Exactly solvable pieces for the spin-3/2 Heisenberg model on a partly bond-decorated Shastry–Sutherland lattice, J = (1, 1)

Spins 3/2 sit on the infinite Shastry–Sutherland lattice with an extra site on each bond of one kind. Its 2D cell has six sites (A1 to A4, B1, B2), and A2(0,1) is A2 shifted by (0,1) cells. Each cell's twelve bonds form two symmetry classes:
class 1, J₁ = 1: A1–A2, A1–A2(0,1), A1–A3, A1–A3(−1,0), A2–A4, A2–A4(−1,0), A3–A4, A3–A4(0,1) (original bonds, making a connected net)
class 2, J₂ = 1: A1–B1, A2–B2, A3–B2, A4–B1(1,−1) (making three-site paths)
H = Σ J Sᵢ·Sⱼ counts each bond once, with ħ = 1. Bound the ground-state energy per site, e.

Decimal bounds are rounded outwards (lower ones down, upper ones up). Gaps and percentages come from the printed numbers.

Let cₖ be the mean of ⟨S·S⟩ over class k. The classes have 4/3 and 2/3 bonds per site, so e = (4/3)c₁ + (2/3)c₂. An operator inequality on a small piece, averaged over its symmetry copies, constrains c₁ and c₂ in any state. Minimizing e under such constraints gives a lower bound. A piece's sites are numbered as listed, and a sum of spins shares its letter with its quantum number.

Single bonds allow −15/4 ≤ c₁, c₂ ≤ 9/4, so e ≥ −15/2, with the optimum c = (−15/4, −15/4).

Stars.
(a) On the two-arm star {B1, A1, A4(−1,1)}, K = S₂+S₃ and T = S₁+K give S₁·K = (1/2)T(T+1) − (1/2)K(K+1) − 15/8, with minimum −6 at (K, T) = (3, 3/2) (next −9/2 at (2, 1/2), then −7/2 at (3, 5/2)). Its two bonds of class 2 give 2c₂ ≥ −6, which the last optimum's −15/2 violates.
(b) On the five-arm star {A1, A2, A3, B1, A2(0,1), A3(−1,0)}, K = S₂+…+S₆ and T = S₁+K give S₁·K = (1/2)T(T+1) − (1/2)K(K+1) − 15/8, with minimum −51/4 at (K, T) = (15/2, 6) (next −45/4 at (13/2, 5), then −39/4 at (11/2, 4)). Its bonds 1–2, 1–3, 1–5, 1–6 (class 1) and 1–4 (class 2) give 4c₁ + c₂ ≥ −51/4, which the last optimum's −75/4 violates.
By (a) and (b), e = (1/6)(2c₂) + (1/3)(4c₁ + c₂) ≥ −1 − 17/4 = −21/4, now at c = (−39/16, −3).

Complete multipartite pieces.
(c) On the complete bipartite graph of 2 + 3 sites {A1, A4(−1,1), B1, A2(0,1), A3(−1,0)}, K = S₁+S₂, L = S₃+S₄+S₅ and T = K+L give K·L = (1/2)T(T+1) − (1/2)L(L+1) − (1/2)K(K+1), with minimum −33/2 at (K, L, T) = (3, 9/2, 3/2) (next −14 at (3, 9/2, 5/2)). Its bonds 1–4, 1–5, 2–4, 2–5 (class 1) and 1–3, 2–3 (class 2) give 4c₁ + 2c₂ ≥ −33/2, which the last optimum's −63/4 satisfies.
They gain nothing, as c = (−39/16, −3) still satisfies all 3 inequalities kept for these pieces. The others are 4c₁ ≥ −12, from equal weights on the square {A1, A4, A2, A3} (opposite corners first); and 2c₁ + 2c₂ ≥ −12, from equal weights on the square {A1, B2, A2, A3} (opposite corners first).

Trial states give upper bounds.
Put A2, A3 and B1 down and A1, A4 and B2 up in every cell. Then 8 of 8 and 4 of 4 bonds are antiparallel, so c = (−9/4, −9/4) and e ≤ −9/2 = −4.5.
On each antiparallel bond, with i up and j down, now apply exp(−2iθ SˣᵢSʸⱼ), and write s = sin θ, u = cos θ. These gates commute, and a partner of spin S shortens a site's mean spin by u^(2S). Summing 2S over a site's partners gives m = 15 (A1, A2, A3, A4) and 6 (B1, B2). With g = uᵐ⁻¹, a gated bond's ⟨S·S⟩ is multiplied by gᵢgⱼ + s(gᵢ + gⱼ):
  c₁ = −(9/4)u²⁸ − (9/2)su¹⁴
  c₂ = −(9/4)u¹⁹ − (9/4)su⁵ − (9/4)su¹⁴
At s = 0.08, c ≈ (−2.40075, −2.46609) and e ≤ −4.8450.

Each row keeps the pieces above it, except in the last column. Gaps run from the exact fractions above to the −4.8450 of the gated state, relative to its magnitude.
pieces added | inequalities kept for these pieces (the strongest for each left side) | e ≥ | gap | e ≥ from these and single bonds
single bonds | 4 | −7.5000 | 55% | −7.5000
stars | 6 | −5.2500 | 8.4% | −5.2500
complete multipartite pieces | 3 | −5.2500 | 8.4% | −5.5000
The last column also rests on:
  for complete multipartite pieces, e = (1/3)(4c₁ + 2c₂) ≥ −11/2
Of the inequalities kept in all rows together, four aren't printed above, as no bound in the table needs them.

So −5.2500 ≤ e ≤ −4.8450. The gated state leaves slack 1.0678 in (a) and 0.6809 in (b). Multiplied by 1/6 and 1/3, that is 44% and 56% of the gap of 0.4050. With e ≤ −4.8450, single bonds and the lettered inequalities force −2.742 ≤ c₁ ≤ −2.133; −3.000 ≤ c₂ ≤ −1.785.

Varying J₂ alone also uses:
  4c₁ ≥ −21/2, from equal weights on the four-arm star {A1, A2, A3, A2(0,1), A3(−1,0)}
The bound is then a broken line:
J₂ | optimal c | e ≥
0 to 1/2 | (−21/8, −9/4) | −7/2 − (3/2)J₂
1/2 to 2 | (−39/16, −3) | −13/4 − 2J₂